The one-dimensional soft-Coulomb model of H₄⁺

Three electrons on a continuous line repel by w(r) = 1/√(r² + 1), in atomic units. Fixed nuclei of charges 1, 1, 1 and 1 at x = −4.5, −1.5, 1.5 and 4.5 attract each with v(x) = −1/√((x + 4.5)² + 1) − 1/√((x + 1.5)² + 1) − 1/√((x − 1.5)² + 1) − 1/√((x − 4.5)² + 1). E is the lowest quartet, and E′ the second quartet. Nuclear repulsion is not included.

Bounds, including those on v and orbital energies, are rounded outwards (lower ones down, upper ones up). Gaps come from the printed numbers.

Cutting the line at ±14 with Neumann conditions can only lower E, and v ≥ −0.303 outside. With one, two or three electrons out there, their repulsion dropped and the rest bounded as below, the energy is at least −2.807 − 0.303 = −3.110, −1.603 − 2 × 0.303 = −2.209 or −3 × 0.303 = −0.909. So a lower bound for |x| < 14 holds on the whole line, up to −3.110.

At the nuclei, v(1.5) = −1/√37 − 1/√10 − 1 − 1/√10 = −1.797 and v(4.5) = −1/√82 − 1/√37 − 1/√10 − 1 = −1.591. Inside the cuts, orbitals 1 to 7 have energies of at least −1.603, −1.456, −1.278, −1.136, −0.848, −0.657, −0.515. Dropping w gives E ≥ −1.603 − 1.456 − 1.278 = −4.337.

A preliminary trial state gives E ≤ −3.59. Bazley's inequality w ≥ P[P(w + c)⁻¹P]⁻¹P − c holds for any projection P and shift c > 0. If P keeps the orbital products with energy under the cutoff −3.59 + 3c, all others stay at or above −3.59, and a finite matrix gives the bound. Projected singly, the pairs in the orbitals (1,2,3), even or odd under exchange, would trade means for harmonic means:
pair | number | ⟨w⟩ | 1/⟨1/(w + 0.1)⟩ − 0.1
(1,2) odd | 1 | 0.432 − 0.148 ≈ 0.284 | 0.251
(1,3) odd | 1 | 0.350 − 0.066 ≈ 0.284 | 0.251
(2,3) odd | 1 | 0.368 − 0.111 ≈ 0.257 | 0.202
First order is about −4.337 + 0.284 + 0.284 + 0.257 ≈ −3.512. The cutoff −3.29 keeps 18 quartets and gives −3.597. The best trial state's main configurations in the first eight orbitals have these uncertified weights.
orbitals | energy | in that matrix's lowest state | in the best trial state
(1,2,3) | −1.603 − 1.456 − 1.278 = −4.337 | 0.8375 | 0.8208
(1,3,4) | −1.603 − 1.278 − 1.136 = −4.017 | 0.1325 | 0.1412
(1,2,5) | −1.603 − 1.456 − 0.848 = −3.907 | 0.0282 | 0.0299
(3,4,5) | −1.278 − 1.136 − 0.848 = −3.262 | left out | 0.0031
(1,3,6) | −1.603 − 1.278 − 0.657 = −3.538 | 0.0013 | 0.0016
(2,4,6) | −1.456 − 1.136 − 0.657 = −3.249 | left out | 0.0010
(1,2,7) | −1.603 − 1.456 − 0.515 = −3.574 | 0.0003 | 0.0004
all others | – | 0.0002 | 0.0020

Rayleigh–Ritz with walls at ±14 gives upper bounds, and gaps are relative to w's effect, 0.745.
c | cutoff | Neumann states | lower | upper | gap | time
0.1 | −3.29 | 18 | −3.597 | −3.585 | 1.6% | 50 ms
0.3 | −2.69 | 66 | −3.5934 | −3.5915 | 0.26% | 60 ms
0.7 | −1.49 | 288 | −3.59232 | −3.59196 | 0.048% | 0.11 s
1.5 | 0.91 | 1226 | −3.592104 | −3.592059 | 0.0060% | 0.86 s
So −3.592104 ≤ E ≤ −3.592059. The trial state has ⟨Σw⟩ ≈ 0.677 and largest natural occupations 0.998, 0.994, 0.993, 0.007, with 0.81, 0.69, 0.69 and 0.81 electrons nearest to x = −4.5, −1.5, 1.5 and 4.5.

The same method encloses the other state.
state | bound without w (inside the cuts) | main orbitals and weight | lower | upper | minus E
second quartet | −4.195 | (1,2,4), 84% | −3.400279 | −3.400221 | [0.191780, 0.191883]

Moving the four nuclei gives:
spacings | nuclear repulsion | that plus E | E′ − E
2, 2, 2 | 3w(2) + 2w(4) + w(6) = 1.9911 | [−2.12766, −2.12716] | [0.30096, 0.30191]
2.5, 2.5, 2.5 | 3w(2.5) + 2w(5) + w(7.5) = 1.6386 | [−2.20043, −2.20015] | [0.25072, 0.25130]
3, 3, 3 | 3w(3) + 2w(6) + w(9) = 1.3879128 | [−2.204192, −2.204146] | [0.191780, 0.191883]
3.5, 3.5, 3.5 | 3w(3.5) + 2w(7) + w(10.5) = 1.2018 | [−2.17947, −2.17927] | [0.13918, 0.13965]
4.5, 4.5, 4.5 | 3w(4.5) + 2w(9) + w(13.5) = 0.9455 | [−2.11373, −2.11367] | [0.06752, 0.06766]
So along this path the total has a local minimum between (2.5, 2.5, 2.5) and (3.5, 3.5, 3.5).